Two spin-½ fermions in a row of four wells, in one dimension

Two spin-½ fermions (ħ = m = 1) move in the continuum on the whole line, in the potential v(x) = −4 exp(−(x + 4.5)²) − 4.5 exp(−(x + 1.5)²) − 4 exp(−(x − 1.5)²) − 4 exp(−(x − 4.5)²). They have the softened dipolar repulsion w(r) = 2/(r² + 0.5625)^(3/2). E is the lowest singlet, and E′ the lowest triplet.

Bounds, including those on v, orbital energies and Onsager's cost, are rounded outwards (lower ones down, upper ones up). Gaps come from the printed numbers.

Cutting the line at ±8 with Neumann conditions can only lower E, and v ≥ −0.001 outside. With one or two particles out there, their repulsion dropped and the rest bounded as below, the energy is at least −3.208 − 0.001 = −3.209 or −2 × 0.001 = −0.002. So a lower bound for |x| < 8 holds on the whole line, up to −3.209.

Inside the cuts, orbitals 1 to 4 have energies of at least −3.208, −2.819, −2.784, −2.759. Dropping w gives E ≥ −2 × 3.208 = −6.416.

Onsager: w is positive definite, so the two particles with countercharges 0.3, 0.4, 0.3 and 0.3 at −4.5, −1.5, 1.5 and 4.5 have energy ≥ 0, self-terms included. In place of their repulsion, v gains 0.3w(|x + 4.5|) + 0.4w(|x + 1.5|) + 0.3w(|x − 1.5|) + 0.3w(|x − 4.5|), at a cost of ½(2 + 0.3² + 0.4² + 0.3² + 0.3²)w(0) + 0.33w(3) + 0.21w(6) + 0.09w(9) ≤ 5.785. The new levels inside the cuts give E ≥ −2 × 1.897 − 5.785 = −9.579, worse than dropping w.

A preliminary trial state gives E ≤ −5.99. Bazley's inequality w ≥ P[P(w + c)⁻¹P]⁻¹P − c holds for any projection P and shift c > 0. If P keeps the orbital products with energy under the cutoff −5.99 + c, all others stay at or above −5.99, and a finite matrix gives the bound. For the orbitals (1,1) alone, ⟨w⟩ ≈ 2.796 would become 1/0.4820 − 0.3 ≈ 1.775 at c = 0.3. The cutoff −5.69 keeps (1,1), (1,2), (1,3) and (1,4), where 1/(w + 0.3) ≈ [[0.482, −0.136, 0.184, 0.130], [−0.136, 2.859, −0.037, 0.317], [0.184, −0.037, 2.583, −0.055], [0.130, 0.317, −0.055, 2.939]]. From unrounded entries and orbital energies, H becomes [[−4.518, 0.115, −0.157, −0.113], [0.115, −5.966, −0.004, −0.044], [−0.157, −0.004, −5.893, 0.015], [−0.113, −0.044, 0.015, −5.916]], which gives −5.994. The final trial state's main configurations in the first eight orbitals have these uncertified weights.
orbitals | energy | in that matrix's lowest state | in the final trial state
(1,2) | −3.208 − 2.819 = −6.027 | 0.7820 | 0.7473
(1,4) | −3.208 − 2.759 = −5.967 | 0.2054 | 0.2390
(1,3) | −3.208 − 2.784 = −5.992 | 0.0105 | 0.0110
(1,1) | −2 × 3.208 = −6.416 | 0.0020 | 0.0017
(2,2) | −2 × 2.819 = −5.638 | left out | 0.0005
all others | – | 0.0001 | 0.0005

Rayleigh–Ritz with walls at ±8 gives upper bounds, and gaps are relative to w's effect, 0.423.
c | cutoff | Neumann states | lower | upper | gap | time
0.3 | −5.69 | 4 | −5.9940 | −5.9905 | 0.83% | 30 ms
2 | −3.99 | 15 | −5.99276 | −5.99246 | 0.071% | 30 ms
5 | −0.99 | 62 | −5.992686 | −5.992673 | 0.0031% | 30 ms
So −5.992686 ≤ E ≤ −5.992673. The trial state has ⟨w⟩ ≈ 0.0187 and largest natural occupations 1.0436, 0.9555, 0.0008, under 0.0001, with 0.01, 0.99, 0.12 and 0.88 particles nearest to x = −4.5, −1.5, 1.5 and 4.5.

The same method encloses the other state.
state | bound without w (inside the cuts) | main orbitals and weight | lower | upper | minus E
lowest triplet | −6.027 | (1,2), 75% | −5.9926124 | −5.9926059 | [0.0000606, 0.0000801]

Other repulsions give:
w | E | E′ − E
0.2/(r² + 0.5625)^(3/2) | [−6.14814, −6.14812] | [0.12769, 0.12772]
0.5/(r² + 0.5625)^(3/2) | [−6.01633, −6.01631] | [0.00304, 0.00308]
1/(r² + 0.5625)^(3/2) | [−6.00480, −6.00478] | [0.00053, 0.00057]
3/(r² + 0.5625)^(3/2) | [−5.98462, −5.98460] | [0, 0.00003]